Ground-state bootstrap of a soft mode with three components

On the whole of ℝ³, with ħ = 1, H = ½(p_x² + p_y² + p_z²) + V and
  V = 3(x² + y² + z²) + 0.1(x² + y² + z²)² − (x²y² + x²z² + y²z²) + 0.25(x² + y² + z²)³ + 3xy.
Bound the ground energy E₀ on both sides.

Bounds, including derived ones, are rounded outwards (lower ones down, upper ones up). Widths, growth factors and percentages come from the printed numbers.

Expanded, V = 0.25x⁶ + 0.75x⁴y² + 0.75x⁴z² + 0.75x²y⁴ + 1.5x²y²z² + 0.75x²z⁴ + 0.25y⁶ + 0.75y⁴z² + 0.75y²z⁴ + 0.25z⁶ + 0.1x⁴ − 0.8x²y² − 0.8x²z² + 0.1y⁴ − 0.8y²z² + 0.1z⁴ + 3x² + 3xy + 3y² + 3z². The ground state is invariant under z → −z, (x, y) → (−x, −y) and (x, y) → (y, x). The partial derivatives of V are
  V_x = 1.5x⁵ + 3x³y² + 3x³z² + 1.5xy⁴ + 3xy²z² + 1.5xz⁴ + 0.4x³ − 1.6xy² − 1.6xz² + 6x + 3y
  V_y = 1.5x⁴y + 3x²y³ + 3x²yz² + 1.5y⁵ + 3y³z² + 1.5yz⁴ − 1.6x²y + 0.4y³ − 1.6yz² + 3x + 6y
  V_z = 1.5x⁴z + 3x²y²z + 3x²z³ + 1.5y⁴z + 3y²z³ + 1.5z⁵ − 1.6x²z − 1.6y²z + 0.4z³ + 6z
Stationarity, ⟨[H, O]⟩ = 0, gives
  O = xp_x: ⟨p_x²⟩ = 1.5⟨x⁶⟩ + 3⟨x⁴y²⟩ + 3⟨x⁴z²⟩ + 1.5⟨x²y⁴⟩ + 3⟨x²y²z²⟩ + 1.5⟨x²z⁴⟩ + 0.4⟨x⁴⟩ − 1.6⟨x²y²⟩ − 1.6⟨x²z²⟩ + 6⟨x²⟩ + 3⟨xy⟩
  O = zp_z: ⟨p_z²⟩ = 1.5⟨x⁴z²⟩ + 3⟨x²y²z²⟩ + 3⟨x²z⁴⟩ + 1.5⟨y⁴z²⟩ + 3⟨y²z⁴⟩ + 1.5⟨z⁶⟩ − 1.6⟨x²z²⟩ − 1.6⟨y²z²⟩ + 0.4⟨z⁴⟩ + 6⟨z²⟩
So E₀ = ⟨ε⟩, with ε = x⁶ + 3x⁴y² + 3x⁴z² + 3x²y⁴ + 6x²y²z² + 3x²z⁴ + y⁶ + 3y⁴z² + 3y²z⁴ + z⁶ + 0.3x⁴ − 2.4x²y² − 2.4x²z² + 0.3y⁴ − 2.4y²z² + 0.3z⁴ + 6x² + 6xy + 6y² + 6z².

Every state has ⟨O†O⟩ ≥ 0, and the ground state also has ⟨O†[H, O]⟩ ≥ 0, as O cannot lower its energy. For O = ∂_x + W, with a polynomial W, these are ⟨P⟩ ≥ 0 and ⟨N⟩ ≥ 0, where
  P = xV_x + W² − W_x, N = ½V_xx − 2WV_x + 0.5|∇W|², and likewise in the other variables.

From below:
  O = ∂_x + 2.4x + 0.64y + 0.25x³ − 0.04x²y + 0.03xy² + 0.07xz² − 0.1y³ − 0.08yz²: P₁ = 1.5625x⁶ − 0.02x⁵y + 3.0166x⁴y² + 3.035x⁴z² − 0.0524x³y³ − 0.0456x³yz² + 1.5089x²y⁴ + 3.0106x²y²z² + 1.5049x²z⁴ − 0.006xy⁵ − 0.0188xy³z² − 0.0112xyz⁴ + 0.01y⁶ + 0.016y⁴z² + 0.0064y²z⁴ + 1.6x⁴ + 0.128x³y − 1.5072x²y² − 1.264x²z² − 0.4416xy³ − 0.2944xyz² − 0.128y⁴ − 0.1024y²z² + 11.01x² + 6.152xy + 0.3796y² − 0.07z² − 2.4
  O = ∂_y + 0.64x + 2.4y − 0.1x³ + 0.03x²y − 0.04xy² − 0.08xz² + 0.25y³ + 0.07yz²: P₂ = 0.01x⁶ − 0.006x⁵y + 1.5089x⁴y² + 0.016x⁴z² − 0.0524x³y³ − 0.0188x³yz² + 3.0166x²y⁴ + 3.0106x²y²z² + 0.0064x²z⁴ − 0.02xy⁵ − 0.0456xy³z² − 0.0112xyz⁴ + 1.5625y⁶ + 3.035y⁴z² + 1.5049y²z⁴ − 0.128x⁴ − 0.4416x³y − 1.5072x²y² − 0.1024x²z² + 0.128xy³ − 0.2944xyz² + 1.6y⁴ − 1.264y²z² + 0.3796x² + 6.152xy + 11.01y² − 0.07z² − 2.4
  O = ∂_z + 2.5z + 0.01x²z + 0.05xyz + 0.01y²z + 0.22z³: P₃ = 1.5001x⁴z² + 0.001x³yz² + 3.0027x²y²z² + 3.0044x²z⁴ + 0.001xy³z² + 0.022xyz⁴ + 1.5001y⁴z² + 3.0044y²z⁴ + 1.5484z⁶ − 1.55x²z² + 0.25xyz² − 1.55y²z² + 1.5z⁴ − 0.01x² − 0.05xy − 0.01y² + 11.59z² − 2.5
  ε − 0.506P₁ − 0.506P₂ − 0.503P₃ = 0.204315x⁶ + 0.013156x⁵y + 0.710097x⁴y² + 0.7016437x⁴z² + 0.0530288x³y³ + 0.0320834x³yz² + 0.710097x²y⁴ + 1.4429147x²y²z² + 0.724069x²z⁴ + 0.013156xy⁵ + 0.0320834xy³z² + 0.0002684xyz⁴ + 0.204315y⁶ + 0.7016437y⁴z² + 0.724069y²z⁴ + 0.2211548z⁶ − 0.444832x⁴ + 0.1586816x³y − 0.8747136x²y² − 0.9289516x²z² + 0.1586816xy³ + 0.1721828xyz² − 0.444832y⁴ − 0.9289516y²z² − 0.4545z⁴ + 0.2418924x² − 0.200674xy + 0.2418924y² + 0.24107z² + 3.6863
This is 3.684 plus a sum of squares, whose exact Gram blocks have sizes 3, 8 and 4.
Hence E₀ ≥ 3.684.

Give weight 1 to x, y and z and weight 3 to each momentum. Both conditions, for all O up to a total weight, and stationarity, for products of two such O, form a semidefinite program in the moments. Its least and greatest ⟨H⟩ bound E₀, and its duals are checked exactly. The width between the bounds is relative to the zero-point energy, E₀ − min V ≈ 3.74.

constraints | free moments | lower | upper | width | seconds
⟨V⟩ with position moments only | 19 | −0.0001 | none | — | 0.05
weight 3, without ⟨O†[H, O]⟩ ≥ 0 | 19 | 3.695 | none | — | 0.09
weight 3 (23 operators) | 25 | 3.695 | 3.92 | 0.060 | 0.2
weight 4 (47 operators) | 56 | 3.7336 | 3.753 | 0.0052 | 0.5
weight 5 (86 operators) | 100 | 3.74104 | 3.74176 | 1.9×10⁻⁴ | 2
weight 6 (150 operators) | 160 | 3.7411468 | 3.7411602 | 3.6×10⁻⁶ | 6
weight 7 (249 operators) | 254 | 3.74115082 | 3.74115085 | 8.0×10⁻⁹ | 42

Trial states give E₀ ≤ 3.801 (Hartree product) and E₀ ≤ 3.74115083 (24 oscillator states a variable). The bootstrap's upper bound passes the first at weight 4.

With constraints left out at weight 4, each bound's distance from the opposite end of the best interval, [3.74115082, 3.74115083], grows by the factor in brackets:

restriction | lower | upper
momenta appear in no product | 3.695 (×6.1) | 3.91 (×14)
no O above weight 3 mixes variables | 3.695 (×6.1) | 3.90 (×13)
⟨O†[H, O]⟩ ≥ 0 only to weight 3, stationarity kept | 3.696 (×6.0) | 3.756 (×1.3)
⟨O†O⟩ only to weight 3 | 3.695 (×6.1) | 3.92 (×15)
no O of weight 4 acts on x or y | 3.695 (×6.1) | 3.91 (×14)

The same constraints bound other means. The further columns are uncertified.

mean of | certified at weight 4 | a loose optimum at weight 3, without ⟨O†[H, O]⟩ ≥ 0 | Hartree product state
x² | [0.1938, 0.1974] | 0.2010 | 0.19
z² | [0.1838, 0.1862] | 0.19 | 0.19
xy | [−0.0415, −0.0380] | −0.043 | 0 within 10⁻⁴
y²z² | [0.0348, 0.0375] | 0.039 | 0.034
x⁴ | [0.1086, 0.1148] | 0.1195 | 0.099
p_x² | [1.332, 1.344] | 1.30 | 1.35

The loose optimum has ⟨x⁴⟩/⟨x²⟩² = 2.96, while the true ratio is in [2.78, 3.06]. A Gaussian with variances 0.18, 0.18 and 0.18 gives E₀ ≤ 3.8079, above the best upper bound by 1.8% of the zero-point energy. The harmonic approximation min V + ½Σω, with min V ≈ 0 and ω ≈ 1.73, 2.45, 3, gives 3.59, which is provably too low.